Ground-state energy in 3 dimensions of jellium with the softened repulsion 1/(r² + 2)

Identical classical particles lie in 3 dimensions at mean density 1, with the pair energy v(r) = 1/(r² + 2). A uniform neutralizing background removes the k = 0 Fourier component. Bound e₀, the infimum of the energy per particle e over all periodic configurations, with any cell and any number of particles in it.

Bounds are rounded outwards (lower ones down, upper ones up). Gaps come from the printed bounds, and shares of the slack are rounded so that they add up.

The potential is a mixture of Gaussians, v = ∫ exp(−τr²) dμ with dμ = exp(−2τ) dτ. Each is positive and has a positive transform, so it contributes at least the larger of 0 and [(π/τ)^(3/2) − 1]/2, before the background is subtracted. So split v at τ = π into the narrow part s and the wide part w, with ŵ(k) = ∫₀^π (π/τ)^(3/2) exp(−π²k²/τ) dμ. Poisson summation gives
e = b + ½ Σ n s(r) + ½ Σ m ŵ(k),
where n is the mean number of partners at distance r, m ≥ 0 is the Bragg intensity at |k| > 0 (1 for each reciprocal vector of a lattice), and transforms use exp(−2πik·x). Both sums are nonnegative, as in Onsager's argument, so e₀ ≥ b = [−ŝ(0) − w(0)]/2 ≈ (−0.00076968 − 0.49906628)/2, which rounds down to −0.24991798.

Crystals, with both sums taken over all shells and their tails bounded:
crystal | first two r (n) | ½ Σ n s | first two k (m) | ½ Σ m ŵ | e, at most
bcc | 1.091 (8), 1.26 (6) | 0.0000664 | 1.122 (12), 1.587 (6) | 0.0006392 | −0.2492123
fcc | 1.122 (12), 1.587 (6) | 0.0000661 | 1.091 (8), 1.26 (6) | 0.0006652 | −0.2491866
ideal hcp | 1.122 (12), 1.587 (6) | 0.0000661 | 1.029 (1.5), 1.091 (2) | 0.0006705 | −0.2491813
A15 | 1 (1.5), 1.118 (6) | 0.0000686 | 1 (1.5), 1.118 (6) | 0.0007301 | −0.2491192
simple cubic | 1 (6), 1.414 (12) | 0.00008605 | 1 (6), 1.414 (12) | 0.00118390 | −0.2486480
diamond | 0.866 (4), 1.414 (12) | 0.00013438 | 0.866 (4), 1.414 (12) | 0.00313557 | −0.2466480

The sums can't both be small. For any radial Schwartz function g, Σ n g(r) − Σ m ĝ(k) = ĝ(0) − g(0), so g ≤ s and ĝ ≥ −ŵ give Cohn and Kumar's bound e₀ ≥ b + [ĝ(0) − g(0)]/2. One shell, the same in r and k, satisfies this identity for every cubic in x = πr² times e⁻ˣ if 8x² − 42x + 35 = 0 and n = m = eˣ/((4/3)x − 1). The larger root is x = 4.211, so r = 1.1578 and n = 14.61. A cubic can thus gain at most (14.61/2)(8.291×10⁻⁶ + 7.290×10⁻⁵), which rounds up to 0.000594. With x = πr² and y = πk², the transform takes x, x², x³ times e⁻ˣ to 1.5 − y, 3.75 − 5y + y², 13.125 − 26.25y + 10.5y² − y³ times e⁻ʸ. So
g = (−0.0041 − 0.000303x + 0.000932x² − 0.000142x³) e⁻ˣ has
ĝ = (−0.00292325 − 0.0006295y − 0.000559y² + 0.000142y³) e⁻ʸ.
Interval arithmetic proves both inequalities for this pair, which gains 0.000588375: e₀ ≥ −0.24933.

Optimized polynomials, verified in the same way. Gaps are relative to the correlation energy, 0.2492, by which the upper bound undercuts the 0 of uncorrelated particles. The shells (uncertified) are the first with a weight over 0.001 in the relaxed optimum, the cheapest n, m ≥ 0 that obey Poisson's formula to that degree. No configuration need have them.
degree | r (n) | k (m) | lower bound | gap | seconds
3 | 1.158 (14.6) | 1.158 (14.6) | −0.249325 | 0.045% | 0.06
7 | 1.144 (13.5), 1.918 (33.5) | 1.144 (13.5), 1.918 (33.5) | −0.2492814 | 0.028% | 0.09
11 | 1.142 (13.4), 1.886 (27.8) | 1.142 (13.4), 1.886 (27.8) | −0.2492778 | 0.026% | 0.1
19 | 1.142 (13.4), 1.871 (25) | 1.142 (13.4), 1.871 (25) | −0.2492764 | 0.026% | 0.2
31 | 1.142 (13.4), 1.871 (24.9) | 1.142 (13.4), 1.871 (24.9) | −0.2492764 | 0.026% | 0.3
So −0.2492764 ≤ e₀ ≤ −0.2492123.

On the bcc crystal, the slack n (s − g)/2 or m (ŵ + ĝ)/2 of the last g is shared as 20.9% at r = 1.091, 33.6% at r = 1.26, 2.6% at r = 1.782, 8.5% at k = 1.122, 31.2% at k = 1.587, 1.1% at k = 1.944 and 2.1% farther out.

With the g of degree 31, Σ n (s − g) is at most twice the gap of 6.41×10⁻⁵ in any configuration at least as good as the best crystal here. For r ≤ 0.9, s − g ≥ 0.00015, so a particle averages at most 0.86 partners there, where an ideal gas has 3.1.